Weighted clusters for a compass-type model on the J₁–J₂ body-centred cubic lattice, K = (1, 0.4)

Spins 1/2 with Pauli matrices σ = (X, Y, Z) sit on the infinite J₁–J₂ body-centred cubic lattice. Its 3D cell has two sites (A1, A2), and A2(−1,0,0) is A2 shifted by (−1,0,0) cells. Each cell's 14 bonds form two symmetry classes:
class 1, K₁ = 1: x-bonds A1–A2(−1,0,0), A1–A2(0,−1,0), A1–A2(0,0,1), A1–A2(−1,−1,1); y-bonds A1–A2, A1–A2(−1,−1,0), A1–A2(−1,0,1), A1–A2(0,−1,1) (first neighbours, making a connected net)
class 2, K₂ = 0.4: z-bonds A1–A1(1,0,0), A1–A1(0,1,0), A1–A1(0,0,1), A2–A2(1,0,0), A2–A2(0,1,0), A2–A2(0,0,1) (second neighbours, making separate nets)
H = Σ K σᵞᵢσᵞⱼ counts each bond once. Here γ is the bond's own axis. Bound the ground-state energy per site, e.

Bounds are rounded outwards (lower ones down, upper ones up). Unless stated otherwise, gaps and percentages come from the printed numbers.

Let k₁, k₂ be the means of ⟨σᵞσᵞ⟩ over each class. Then e = 4k₁ + 1.2 k₂. A symmetry that permutes the bonds' axes permutes X, Y and Z with them, by a rotation that includes time reversal if the permutation is odd. A site's half of its bonds splits by axis into anticommuting sums, with norms (2, 2, 1.2) at A1. Their squares add, so e ≥ −√(2² + 2² + 1.2²) ≥ −3.0725.

Any state bounds e from above. These repeat a unit along the given cell vectors, perhaps with commuting or disjoint gates on top, so that interval arithmetic can evaluate them on the infinite lattice.
optimized unit | repeated by | e ≤
two unentangled spins | (1,0,0) (0,1,0) (0,0,1) | −2 + 10⁻⁶
two spins with 14 commuting gates exp(−iθSᶻSᶻ), one a bond, in local axes | (1,0,0) (0,1,0) (0,0,1) | −2.1511
one 14-site cluster | (2,1,0) (1,0,2) (1,−1,−1) | −2.0789
one 14-site cluster joined by three 4-site and one 2-site gate | (2,1,0) (1,0,2) (1,−1,−1) | −2.1127

For Anderson's cluster bound, spread one cell's total couplings, 8 for k₁ and 2.4 for k₂, over the matching terms in a cluster, to make an operator W. Averaged over its symmetry copies, ⟨W⟩ = 2e in the ground state, so e ≥ λ/2 for its lowest eigenvalue λ. The weights can be tuned, and other terms added with weights that cancel over equivalent places, since neither changes that average. These are six of 50 clusters tried with tuned weights, each the best trade-off of bound and simplicity in its size range, except IV, picked as a weaker contrast:
I, a triangle with two of its 25 neighbours: A1, A2, A1(1,0,0), A2(0,−1,0), A2(0,0,1)
II, a triangle with four of its 25 neighbours: A1, A2, A1(1,0,0), A2(0,−1,0), A2(0,0,1), A1(0,1,0), A1(0,0,−1)
III, a triangle with six of its 25 neighbours: A1, A2, A1(1,0,0), A2(0,−1,0), A2(0,0,1), A1(0,1,0), A1(0,0,−1), A1(1,1,0), A1(1,0,−1)
IV, A1 with eight of its 14 neighbours: A1, A2, A2(−1,0,0), A2(0,−1,0), A2(0,0,1), A2(−1,−1,0), A2(−1,0,1), A2(0,−1,1), A2(−1,−1,1)
V, a triangle with eight of its 25 neighbours: A1, A2, A1(1,0,0), A2(0,−1,0), A2(0,0,1), A2(1,0,0), A2(−1,0,0), A1(0,1,0), A1(0,0,−1), A1(1,1,0), A1(1,0,−1)
VI, a class-1 bond with twelve of its 20 neighbours: A1, A2(−1,0,0), A2, A1(−1,0,0), A1(0,1,0), A1(0,0,−1), A2(−1,−1,0), A2(−1,0,1), A2(0,−1,0), A2(0,0,1), A1(−1,1,0), A1(−1,0,−1), A1(0,1,−1), A2(−1,−1,1)

The table has certified lower bounds on e, with the number of free weights in brackets. The gap is from a row's best bound to the best trial state's energy, relative to that energy's magnitude, 2.1511.
cluster | sites | bonds by class | equal weights | tuned weights | added pair terms | added four-site terms | gap | seconds
I | 5 | 6+3 | −2.7243 | −2.7128 (2) | −2.7128 (5) | −2.7117 (9) | 26% | 0.1
II | 7 | 10+5 | −2.6514 | −2.5844 (7) | −2.5708 (29) | not run | 20% | 0.4
III | 9 | 14+9 | −2.4951 | −2.4542 (6) | −2.4312 (22) | not run | 13% | 0.6
IV | 9 | 8+12 | −2.9382 | none free | −2.4935 (1) | −2.4816 (3) | 15% | 0.5
V | 11 | 20+11 | −2.4955 | −2.3889 (9) | −2.3717 (40) | not run | 10% | 6
VI | 14 | 25+18 | −2.4186 | −2.3487 (5) | −2.3141 (30) | not run | 7.6% | 20
On VI, tuned weights close 26% of the gap from −2.4186 and added pair terms 13%.

Number the sites of VI from 1 to 14. Each row's terms share its weight evenly.
for | terms | equal weight | mean in a ground state of that W | tuned weight
k₁ | 1–2 | 0.32 | −0.803 | 0.73
k₁ | 1–3, 1–7, 1–8, 2–4, 2–5, 2–6 | 1.92 | −0.270 | 2.96
k₁ | 1–9, 1–10, 1–14, 2–11, 2–12, 2–13 | 1.92 | −0.795 | 1.49
k₁ | 3–5, 3–6, 4–7, 4–8, 5–8, 6–7 | 1.92 | −0.742 | 1.73
k₁ | 3–13, 4–14, 5–10, 6–9, 7–12, 8–11 | 1.92 | −0.411 | 1.09
k₂ | 1–4, 1–5, 1–6, 2–3, 2–7, 2–8 | 0.8 | −0.085 | 1.49
k₂ | 3–9, 3–10, 4–11, 4–12, 5–11, 5–13, 6–12, 6–13, 7–9, 7–14, 8–10, 8–14 | 1.6 | −0.159 | 0.91
Equal weights let k₁ be −0.803 on 1–2 but −0.270 on the equivalent 1–3. Tuning gives these two terms the weights 0.73 and 0.49, and both means become −0.550 in a mixture of the tuned W's lowest states. With these rounded weights, interval Cholesky factorization proves W ≥ −4.6974, so e ≥ −2.3487.

That optimum still tells apart operators that the lattice makes equivalent. Added terms equalize the sets (a), (b) and (c) in turn, each the best of up to four tried, using nine of the 25 further free weights.
set | added terms | mean just before its turn | weight
(a) | X₁X₁₃, X₂X₉, X₂X₁₀, X₁X₁₁, X₁X₁₂, X₂X₁₄ | 0.511 | −0.53
(a) | Y₁Y₁₃, Y₂Y₉, Y₂Y₁₀, Y₁Y₁₁, Y₁Y₁₂, Y₂Y₁₄ | 0.452 | −1.7
(a) | X₄X₅, X₄X₆, X₅X₆, X₃X₇, X₇X₈, X₃X₈ | 0.472 | 0.44
(a) | Y₄Y₅, Y₄Y₆, Y₅Y₆, Y₃Y₇, Y₇Y₈, Y₃Y₈ | 0.499 | 1.01
(a) | X₉X₁₀, X₁₁X₁₃, X₁₁X₁₂, X₁₂X₁₃, X₉X₁₄, X₁₀X₁₄ | 0.586 | 0.55
(a) | Y₉Y₁₀, Y₁₁Y₁₃, Y₁₁Y₁₂, Y₁₂Y₁₃, Y₉Y₁₄, Y₁₀Y₁₄ | 0.467 | 0.23
(b) | X₃X₄, X₅X₇, X₆X₈ | −0.499 | 0.31
(b) | Y₄Y₉, Y₄Y₁₀, Y₅Y₉, Y₅Y₁₄, Y₆Y₁₀, Y₆Y₁₄, Y₃Y₁₁, Y₇Y₁₁, Y₃Y₁₂, Y₈Y₁₂, Y₇Y₁₃, Y₈Y₁₃ | −0.523 | 0
(b) | X₁₀X₁₁, X₁₁X₁₄, X₉X₁₂, X₁₂X₁₄, X₉X₁₃, X₁₀X₁₃ | −0.541 | −0.31
(c) | Z₁Z₁₃, Z₂Z₉, Z₂Z₁₀, Z₁Z₁₁, Z₁Z₁₂, Z₂Z₁₄ | −0.013 | −0.74
(c) | Z₄Z₅, Z₄Z₆, Z₅Z₆, Z₃Z₇, Z₇Z₈, Z₃Z₈ | −0.001 | 0.75
(c) | Z₉Z₁₀, Z₁₁Z₁₃, Z₁₁Z₁₂, Z₁₂Z₁₃, Z₉Z₁₄, Z₁₀Z₁₄ | −0.005 | −0.01
The seven earlier weights are now 1, 3.42, 2.87, 0.62, 0.09, 2.1, 0.3. With this rounding, W ≥ −4.6282, so e ≥ −2.3141, a gain of 0.0346. With unrounded weights, the three steps bring 87%, 5% and 8% of the gain.

So −2.3141 ≤ e ≤ −2.1511, which is 0.1511 to 0.3141 below the unentangled state's −2.
uncertified mean | optimum of cluster VI | best trial state | difference × coefficient in e
k₁ | −0.5409 | −0.5234 | 0.0700
k₂ | −0.1253 | −0.0481 | 0.0926
The last column adds up to 0.1626, which differs from cluster VI's gap of 0.1630 owing to rounding.

Retuning cluster V, without added terms, at other values of K₂ gives these bounds, beside its uncertified means:
K₂ | e ≥ | k₁ | k₂
−0.2 | −2.3338 | −0.57 | 0.06
0 | −2.3157 | −0.58 | 0.00
0.2 | −2.3338 | −0.57 | −0.06
0.6 | −2.4958 | −0.49 | −0.30
0.8 | −2.8281 | −0.27 | −0.73
1.2 | −3.8545 | −0.14 | −0.92
Used as a trial state at another K₂, the original ground state has energy e + (3k₂)(K₂ − 0.4), which can't be below that row's bound. Since e ≤ −2.1511, K₂ = 0.8 gives k₂ ≥ (−2.8281 + 2.1511)/1.2 ≥ −0.565 and K₂ = −0.2 gives k₂ ≤ (−2.3338 + 2.1511)/(−1.8) ≤ 0.102.